Zero-energy scattering off a soft barrier

(a) In three dimensions H = −∇² + V (ħ²/2m = 1), with V = 20r² − 20r³ for r < 1 and V = 0 beyond. The regular zero-energy solution with ℓ = 0 has the radial part 1 − a/r outside. Enclose a.
(b) The regular zero-energy solution with ℓ = 1 has the radial part r(1 − a/r³) outside. The rest is as in (a).

Bounds are rounded outwards (lower ones down, upper ones up). Gaps and percentages come from the rounded numbers as printed.

(a) Write that part as f. Then f + Kf = 1, where K takes each rⁿ in Vf to (n + 3 − rⁿ⁺²)/((n + 2)(n + 3)). K is positive for the product (f, g) = ∫Vfg r²dr, and a = (1, (1 + K)⁻¹1). The Born terms are mₖ = (1, Kᵏ1).

m₀ = (1, 1) = 4 − 10/3 = 2/3. As K ≥ 0, a ≤ 2/3 < 0.66667.

K1 = 1 − r⁴ + 2r⁵/3, so m₁ = (1, K1) = 4 − 10/3 − 20/9 + 10/3 − 40/33 = 56/99. Schwinger's a ≥ 2(1, g) − (g, (1 + K)g) with constant g gives a ≥ m₀²/(m₀ + m₁) = (2/3)²/(122/99) = 22/61 > 0.36065.

m₂ = (K1, K1) = 4 − 10/3 − 40/9 + 20/3 − 80/33 + 20/13 − 10/3 + 64/27 − 5/9 = 1871/3861. The same step on m₀ − a = (1, K(1 + K)⁻¹1) gives a ≤ m₀ − m₁²/(m₁ + m₂) = 2/3 − (56/99)²/(4055/3861) < 0.36201.

So 0.36065 ≤ a ≤ 0.36201, a gap of 0.38% of a itself. Numerically (uncertified) a ≈ 0.361931. On the same scale the lower bound misses it by 0.35%, and the upper bounds 0.66667 and 0.36201 by 84% and 0.022%. The partial sums of the Born series Σ(−1)ᵏmₖ are 0.667, 0.101 and 0.586.

(b) Write that part as rf. Then f + Kf = 1, where K takes each rⁿ in Vf to ((n + 5)/3 − rⁿ⁺²)/((n + 2)(n + 5)). K is positive for the product (f, g) = (1/3)∫Vfg r⁴dr, and a = (1, (1 + K)⁻¹1).

m₀ = (1, 1) = 20/21 − 5/6 = 5/42. As K ≥ 0, a ≤ 5/42 < 0.1190477.

K1 = 1/3 − 5r⁴/7 + r⁵/2, so m₁ = (1, K1) = 20/63 − 5/18 − 100/231 + 85/126 − 10/39 = 25/1001. Schwinger's a ≥ 2(1, g) − (g, (1 + K)g) with constant g gives a ≥ m₀²/(m₀ + m₁) = (5/42)²/(865/6006) = 715/7266 > 0.0984035.

m₂ = (K1, K1) = 20/189 − 5/54 − 200/693 + 85/189 − 20/117 + 100/441 − 25/49 + 45/119 − 5/54 = 17800/3216213. The same step on m₀ − a = (1, K(1 + K)⁻¹1) gives a ≤ m₀ − m₁²/(m₁ + m₂) = 5/42 − (25/1001)²/(98125/3216213) < 0.0986031.

So 0.0984035 ≤ a ≤ 0.0986031, a gap of 0.20% of a itself. Numerically (uncertified) a ≈ 0.09859587. On the same scale the lower bound misses it by 0.20%, and the upper bounds 0.1190477 and 0.0986031 by 21% and 0.0073%. The partial sums of the Born series Σ(−1)ᵏmₖ are 0.119, 0.0941 and 0.0996.